Casimir inequalities for a spin-(½, 1, ½, ½) Heisenberg strip with four sites, one triangle and one square per cell

Each cell n ∈ ℤ has spins aₙ, bₙ, cₙ and dₙ of lengths ½, 1, ½ and ½ (ħ = 1), and

H = Σₙ [aₙ·bₙ + bₙ·cₙ + aₙ·cₙ + cₙ·dₙ + dₙ·aₙ₊₁ + dₙ·dₙ₊₁].

Bound the ground-state energy per cell, e, in exact rationals by adding angular momenta.

Bounds and percentage ranges are rounded outwards (lower ends down, upper ends up), but a fraction's decimal after ≈ is rounded to the nearest. The gap and percentages come from the printed bounds.

Averaged over n, let x = ⟨aₙ·bₙ + bₙ·cₙ⟩/2, y = ⟨aₙ·cₙ⟩, z = ⟨cₙ·dₙ + dₙ·aₙ₊₁⟩/2 and u = ⟨dₙ·dₙ₊₁⟩, so that e = 2x + y + 2z + u. A block here is two groups of spins, with one coupling inside each and one between them. The pairs in a group of total length A add up to [A(A + 1) − Σs(s + 1)]/2, and groups of lengths A ≥ B have a scalar product in [−B(A + 1), AB]. A block's lowest level, averaged over its images under the lattice's symmetries, is a linear inequality on the means, and a linear program combines these.

Single bonds give x ≥ −1, y ≥ −3/4, z ≥ −3/4 and u ≥ −3/4, so e ≥ −2 − 3/4 − 3/2 − 3/4 = −5.

Blocks of three spins:
- With a₁ + c₁ of length 0 or 1, b₁·(a₁ + c₁) + 2 a₁·c₁ is at least 0 − 3/2 = −3/2 or −2 + 1/2 = −3/2, so x + y ≥ −3/4 (the last optimum had −7/4).
- c₁·(b₁ + d₁) ≥ −½×(3/2 + 1), so x + z ≥ −5/4 (was −7/4).
- d₁·(a₂ + d₂) ≥ −½×(1 + 1), so z + u ≥ −1 (was −3/2).
Then e = (x + y) + (x + z) + (z + u) ≥ −3/4 − 5/4 − 1 = −3. An optimal point is x = −3/4, y = 0, z = −1/2, u = −1/2.

Blocks of four spins:
- d₁·(c₁ + a₂ + d₂) ≥ −½×(3/2 + 1), so 2z + u ≥ −5/4 (was −3/2).
- d₂·(d₁ + c₂ + d₃) ≥ −½×(3/2 + 1), so z + 2u ≥ −5/4 (was −3/2).
Then e = (x + y) + (x + z) + (1/3)(2z + u) + (1/3)(z + 2u) ≥ −3/4 − 5/4 − 5/12 − 5/12 = −17/6 ≈ −2.8333. An optimal point is x = −5/6, y = 1/12, z = −5/12, u = −5/12.

Blocks of five spins:
- d₂·(d₁ + c₂ + a₃ + d₃) ≥ −½×(2 + 1), so z + u ≥ −3/4 (was −5/6).
Then e = (x + y) + (x + z) + (z + u) ≥ −3/4 − 5/4 − 3/4 = −11/4 = −2.75. An optimal point is x = −1, y = 1/4, z = −1/4, u = −1/2. Such blocks of six gain nothing in x, y, z and u alone.

Bring in the uncoupled p = ⟨bₙ·dₙ + dₙ·bₙ₊₁⟩/2, which must cancel in the end:
- With b₁ + d₁ of length ½ or 3/2, 3 c₁·(b₁ + d₁) + b₁·d₁ is at least −9/4 − 1 = −13/4 or −15/4 + 1/2 = −13/4, so 3x + 3z + p ≥ −13/4.
- With d₁ + d₂ of length 0 or 1, −b₂·(d₁ + d₂) + d₁·d₂ is at least 0 − 3/4 = −3/4 or −1 + 1/4 = −3/4, so u − 2p ≥ −3/4.
Then e = (x + y) + (1/3)(3x + 3z + p) + (2/3)(z + u) + (1/6)(2z + u) + (1/6)(u − 2p) ≥ −3/4 − 13/12 − 1/2 − 5/24 − 1/8 = −8/3 ≈ −2.6667. An optimal point is x = −2/3, y = −1/12, z = −1/2, u = −1/4, p = 1/4.

Bring in the uncoupled q = ⟨aₙ·dₙ + dₙ·cₙ₊₁⟩/2, which must cancel in the end:
- With a₁ + b₁ + d₁ of length 0, 1 or 2, 4 c₁·(a₁ + b₁ + d₁) + a₁·b₁ + a₁·d₁ + b₁·d₁ is at least 0 − 7/4 = −7/4, −4 − 3/4 = −19/4 or −6 + 5/4 = −19/4, so 5x + 4y + 4z + p + q ≥ −19/4.
- With c₁ + d₁ of length 0 or 1, −2 a₁·(c₁ + d₁) + c₁·d₁ is at least 0 − 3/4 = −3/4 or −1 + 1/4 = −3/4, so −2y + z − 2q ≥ −3/4.
Then e = (11/14)(x + y) + (1/14)(5x + 4y + 4z + p + q) + (2/7)(3x + 3z + p) + (1/28)(−2y + z − 2q) + (23/28)(z + u) + (5/28)(u − 2p) ≥ −33/56 − 19/56 − 13/14 − 3/112 − 69/112 − 15/112 = −295/112 ≈ −2.6339. An optimal point is x = −93/112, y = 9/112, z = −17/56, u = −25/56, p = 17/112, q = 1/7.

All two-group blocks of up to six among nine consecutive spins (ordered a₁, b₁, c₁, d₁, a₂, …), with 20 unknowns, give e ≥ −2.5870 from 16 inequalities, a separate certificate that is not printed. The uncoupled p and q were picked with hindsight, by trying subsets of the means in this program's certificate.

From above, take products of blocks in which two groups at full length are coupled to their least total spin. The projection theorem gives the moments, and a bond between blocks has their product. Periods of 1 and 2 cells were searched.
- Single spins, repeated every cell: point a₁, c₁ up and b₁, d₁ down. Then x = −1/2, y = 1/4, z = −1/4 and u = 1/4, so e ≤ −1.
- Pairs, repeated every cell: couple b₁ with a₁ to total spin ½, pointing up, so that ⟨a₁·b₁⟩ = −1, ⟨bᶻ₁⟩ = 2/3 and ⟨aᶻ₁⟩ = −1/6; couple c₁ with d₁ to a singlet, so that ⟨c₁·d₁⟩ = −3/4. Then x = (−1 + 0)/2 = −1/2, y = 0, z = (−3/4 + 0)/2 = −3/8 and u = 0, so e ≤ −7/4 = −1.75.
- Up to five spins, repeated every two cells: couple a₁ + c₁ (spin 1) with b₁ to a singlet, so that, for example, ⟨a₁·b₁⟩ = −1; likewise a₂ + c₂ with b₂; couple d₁ with d₂ to a singlet, so that ⟨d₁·d₂⟩ = −3/4. Then x = −1, y = 1/4, z = 0 and u = (−3/4 + 0)/2 = −3/8, so e ≤ −17/8 = −2.125.

Numerically, locally translation-invariant density matrices on 10 spins certify e ≥ −2.423 (0.9 s for the best cluster tried), and a matrix-product state of bond dimension 32 certifies e ≤ −2.369 (1 s). The gap between the rational bounds −2.5870 (from all two-group blocks) and −17/8 is 0.462, about 20% of |e| ≈ 2.369. By the numerical bounds, the rational lower bound's own error is 35 to 48% of that gap.

The matrix-product state has x = −0.898, y = 0.171, z = −0.192, u = −0.360, p = 0.080 and q = 0.058 (uncertified). Its excess over −295/112 is the sum of each inequality's slack times its multiplier:

inequality | slack | multiplier | product
x + y ≥ −3/4 | 0.023 | 11/14 | 0.018
5x + 4y + 4z + p + q ≥ −19/4 | 0.314 | 1/14 | 0.022
3x + 3z + p ≥ −13/4 | 0.060 | 2/7 | 0.017
−2y + z − 2q ≥ −3/4 | 0.100 | 1/28 | 0.004
z + u ≥ −3/4 | 0.198 | 23/28 | 0.163
u − 2p ≥ −3/4 | 0.230 | 5/28 | 0.041

These products, from the rounded means, add up to 0.265.

With coupling J on the u bonds, e = 2x + y + 2z + Ju. Keep to coupled pairs. Other blocks then matter too:
- d₁·(c₁ + a₂) ≥ −½×(1 + 1), so z ≥ −1/2.

J | optimal x, y, z, u | e ≥
0 to 1 | −3/4, 0, −1/2, −1/4 | −5/2 − (1/4)J
1 to 4 | −1, 1/4, −1/4, −1/2 | −9/4 − (1/2)J